The best order of 9 unequal ions in a linear harmonic trap

9 classical particles move on the x axis: 2 of kind A (charge q = 1, trap energy 0.5x²), 5 of kind B (charge q = 3, trap energy 1.5x²) and 2 of kind C (charge q = 6, trap energy 3x²). A pair at distance r adds qq′/r. Find the order in the ground state, and enclose its energy E₀.

Bounds, including the cost of other orders, are rounded outwards (lower ones down, upper ones up), and the closest rival's energy down and its slack up. Percentages come from the printed bounds.

Clusters first. Write each trap energy as kx²/2. The k total 29, so Lagrange's identity bounds the trap energy below by Σ_pairs kk′r²/58, and each pair can be minimized alone.
pair | number | energy | best r | minimum
AA | 1 | (1/58)r² + 1/r | 3.072 | 0.4882
AB | 10 | (3/58)r² + 3/r | 3.072 | 1.4647
AC | 4 | (3/29)r² + 6/r | 3.072 | 2.9294
BB | 10 | (9/58)r² + 9/r | 3.072 | 4.3941
BC | 10 | (9/29)r² + 18/r | 3.072 | 8.7882
CC | 1 | (18/29)r² + 36/r | 3.072 | 17.5763
So E₀ ≥ 176.25. The sum of a triple's three such pair energies has the minimum (certified as below) ABA 3.664 (×5), ACA 6.626 (×2), ABB 7.933 (×20), ACB 13.924 (×20), ACC 24.726 (×2), BBB 14.708 (×10), BCB 23.954 (×20), BCC 38.622 (×5). Each pair lies in 7 triples, and dividing the total by 7 gives E₀ ≥ 191.06. The 126 clusters of 4, divided by 21, give 203.73. The 126 clusters of 5, divided by 35, give 214.14.

In a fixed order each pair energy is convex in x′ − x, so it lies above its tangent at trial positions, a constant force qq′/r². The particles then decouple. With G the net force on one from the others, minimizing kx²/2 − Gx gives E ≥ E_trial − Σ (kx − G)²/(2k) for that whole order. Take ABBBCCBBA at −4.52, −3.5, −2.44, −1.49, −0.32, 1.13, 2.37, 3.45, 4.48. For each later particle, a row gives the distance, the pair energy and the force on that particle.
A₁ | 1.02, 2.94118, 2.8835 | 2.08, 1.44231, 0.6934 | 3.03, 0.9901, 0.3268 | 4.2, 1.42857, 0.3401 | 5.65, 1.06195, 0.188 | 6.89, 0.43541, 0.0632 | 7.97, 0.37641, 0.0472 | 9, 0.11111, 0.0123
B₂ | 1.06, 8.49057, 8.01 | 2.01, 4.47761, 2.2277 | 3.18, 5.66038, 1.78 | 4.63, 3.88769, 0.8397 | 5.87, 1.53322, 0.2612 | 6.95, 1.29496, 0.1863 | 7.98, 0.37594, 0.0471
B₃ | 0.95, 9.47368, 9.9723 | 2.12, 8.49057, 4.005 | 3.57, 5.04202, 1.4123 | 4.81, 1.8711, 0.389 | 5.89, 1.52801, 0.2594 | 6.92, 0.43353, 0.0626
B₄ | 1.17, 15.38462, 13.1492 | 2.62, 6.87023, 2.6222 | 3.86, 2.33161, 0.604 | 4.94, 1.82186, 0.3688 | 5.97, 0.50251, 0.0842
C₅ | 1.45, 24.82759, 17.1225 | 2.69, 6.69145, 2.4875 | 3.77, 4.77454, 1.2665 | 4.8, 1.25, 0.2604
C₆ | 1.24, 14.51613, 11.7066 | 2.32, 7.75862, 3.3442 | 3.35, 1.79104, 0.5346
B₇ | 1.08, 8.33333, 7.716 | 2.11, 1.4218, 0.6738
B₈ | 1.03, 2.91262, 2.8278
particle | G | kx | slack
A₁ | −4.5545 | −4.52 | 0.00060
B₂ | −10.4685 | −10.5 | 0.00017
B₃ | −7.3972 | −7.32 | 0.00099
B₄ | −4.3016 | −4.47 | 0.0047
C₅ | −1.8626 | −1.92 | 0.00027
C₆ | 6.5993 | 6.78 | 0.0027
B₇ | 7.1217 | 7.11 | 2.3×10⁻⁵
B₈ | 10.3606 | 10.35 | 1.9×10⁻⁵
A₉ | 4.5028 | 4.48 | 0.00026
The rows' pair energies sum to 8.78704 + 25.72037 + 26.83891 + 26.91083 + 37.54358 + 24.06579 + 9.75513 + 2.91262, and the trap adds 81.30295. The minimum for ABBBCCBBA is therefore in [243.8274, 243.8373].

trial for ABBBCCBBA | lower | upper | gap/E₀
equal spacing 1.1 from −4.5, matched to the equilibrium | 205 | 248 | 18%
equilibrium rounded to 0.1 | 241.3 | 244.0 | 1.1%
equilibrium rounded to 0.01 | 243.8274 | 243.8373 | 0.0041%
equilibrium rounded to 0.001 | 243.83624 | 243.83652 | 0.00011%
Measured from the final upper bound, the cluster bounds leave 28%, 22%, 16% and 12%.

The closest rival, ABBCBCBBA, taken at −4.5, −3.46, −2.39, −1.16, 0, 1.16, 2.39, 3.46, 4.5, has the unbalanced forces 0.056, −0.203, 0.083, 0.274, 0, −0.274, −0.083, 0.203, −0.056, so it can't go below its energy less its slack, 243.991 − 0.032 = 243.959. Certifying all 384 orders (up to reflection) at their equilibria, in interval arithmetic, took 1.5 s. The table has the lowest 14 and the highest two.
rank | order | spacings | E, at least
1 | ABBBCCBBA | 1.02, 1.06, 0.95, 1.17, 1.45, 1.24, 1.08, 1.03 | 243.83649
2 | ABBCBCBBA | 1.03, 1.08, 1.23, 1.16, 1.16, 1.23, 1.08, 1.03 | 243.988
3 | AABBCCBBB | 0.69, 0.86, 1.02, 1.21, 1.44, 1.19, 0.99, 1.15 | 244.171
4 | AABBCBCBB | 0.69, 0.86, 1.01, 1.20, 1.15, 1.16, 1.28, 1.17 | 244.499
5 | ABBBCBCBA | 1.02, 1.06, 0.95, 1.16, 1.15, 1.19, 1.39, 1.05 | 244.512
6 | AABBBCCBB | 0.69, 0.85, 1.00, 0.93, 1.15, 1.45, 1.29, 1.17 | 244.513
7 | ABBBCCBAB | 1.02, 1.06, 0.95, 1.17, 1.44, 1.23, 0.77, 0.83 | 244.595
8 | ABBCCBBAB | 1.03, 1.08, 1.24, 1.44, 1.16, 0.94, 0.75, 0.82 | 244.623
9 | AABCBCBBB | 0.70, 0.87, 1.31, 1.17, 1.15, 1.18, 0.99, 1.14 | 244.631
10 | ABABCCBBB | 1.02, 0.76, 0.72, 1.20, 1.44, 1.19, 0.99, 1.15 | 244.650
11 | ABBCBCBAB | 1.03, 1.08, 1.23, 1.15, 1.15, 1.22, 0.76, 0.83 | 244.752
12 | AABCCBBBB | 0.70, 0.88, 1.32, 1.47, 1.14, 0.91, 0.97, 1.14 | 244.767
13 | ABBACCBBB | 1.02, 1.06, 0.70, 0.90, 1.43, 1.19, 0.99, 1.15 | 244.776
14 | ABBBBCCBA | 1.02, 1.05, 0.93, 0.89, 1.14, 1.49, 1.40, 1.05 | 244.802
383 | CBBABABBC | 1.27, 0.88, 0.60, 0.59, 0.59, 0.60, 0.88, 1.27 | 254.11
384 | CBBAABBBC | 1.27, 0.88, 0.58, 0.39, 0.57, 0.83, 0.89, 1.27 | 254.28
The first equilibrium's energy is at most 243.83650. So 243.83649 ≤ E₀ ≤ 243.83650, and the ground state is ABBBCCBBA. Any inequivalent order costs at least 0.15 more, about 0.062% of E₀.